Slowest relaxation of a stirred mixture of 4 species

N particles react by
A + B ⇌ 2C, k = 4 forward, 1 back
A + C ⇌ 2B, k = 1 forward, 2 back
A + C ⇌ C + D, k = 2 forward, 1 back
B + C ⇌ B + D, k = 1 forward, 1 back
at rates k·nn′/N, or k·n(n − 1)/N for like reactants. Bound the master equation's least nonzero decay rate Δ, over all compositions, as N → ∞.

All bounds are rounded outwards (lower ones down, upper ones up). The percentage width comes from the printed bounds.

Write dp/dt = −Hp/N. Detailed balance holds at A:B:C:D = 1:1:2:2, so H is similar to a sum of positive terms hᵢⱼ, one for each pair of particles. Two particles: H = [[4,−2], [−4,2]] on AB,CC; H = [[3,−4,−1], [−1,4,0], [−2,0,1]] on AC,BB,CD; H = [[1,−1], [−1,1]] on BC,BD; and H = 0 on any other pair. So a pair term has norm 6.

Upper bounds. The fractions obey a′ = −4ab − 3ac + 2b² + c² + cd, b′ = −4ab + 2ac − 4b² + c², c′ = 8ab − ac + 2b² − bc + bd − 2c², d′ = 2ac + bc − bd − cd. Near an equilibrium, linear observables are eigenfunctions up to an error of order 1/√N, so each nonzero eigenvalue x of the linearized dynamics is at least Δ. Among the species present, its matrix is minus the Jacobian. For absent species it is instead minus the rate matrix of one such particle in that background, which counts as lost when a reaction leaves two of them. For example, by composition A:B:C:D,
1:0:0:0 has [[0,0,0,0], [0,4,0,0], [0,0,3,0], [0,0,0,0]], x²(x − 3)(x − 4) = 0, so Δ ≤ 3.
0:0:0:1 has [[0,0,0,0], [0,1,0,0], [0,0,1,0], [0,0,0,0]], x²(x − 1)² = 0, so Δ ≤ 1.
1:0:0:2 has [[0,0,0,0], [0,6,0,0], [0,0,1,0], [0,0,0,0]]/3, x²(3x − 1)(x − 2) = 0, so Δ ≤ 1/3.
1:1:2:2 has [[10,0,−3,−2], [0,12,−6,0], [−6,−12,10,−1], [−4,0,−1,3]]/6, x(36x³ − 210x² + 337x − 132) = 0, so Δ ≤ 0.5813.

Lower bounds. H² sums products of pair terms that coincide (≥ 0), share one particle (T) or are disjoint (R ≥ 0). If T + tR ≥ κH for n particles and some fixed t, averaging over the n-subsets of N particles gives T + tR(n − 3)/(N − 3) ≥ κH(N − 2)/(n − 2). For large N the left side is at most H², so Δ ≥ κ/(n − 2).

Lower bounds on Δ as n grows. Knabe's version uses only the n-particle gap ε and the pair term's norm, and the other columns are κ/(n − 2):
n | largest matrix | gap ε of H ≥ | Knabe (ε − 6)/(n − 2) | t = 0 | t = 1 | t = 100 | seconds
3 | 16 | 0.2632 | none | fails (≈ −3.5) | fails (≈ −3.5) | fails (≈ −3.5) | 0.01
4 | 30 | 0.5527 | none | fails (≈ −1.9) | fails (≈ −1.6) | fails (≈ −0.87) | 0.01
5 | 50 | 0.8193 | none | fails (≈ −1.3) | fails (≈ −1.0) | fails (≈ −0.13) | 0.02
7 | 112 | 1.322 | none | fails (≈ −0.82) | fails (≈ −0.51) | 0.130 | 0.05
10 | 275 | 2.084 | none | fails (≈ −0.49) | fails (≈ −0.22) | 0.239 | 0.3

So 0.239 ≤ Δ ≤ 1/3, a width of 28% of the upper bound. A worst state (uncertified) at n = 10, t = 100 has mean composition 20:1:11:68%, against 33:0:0:67% for the best equilibrium above.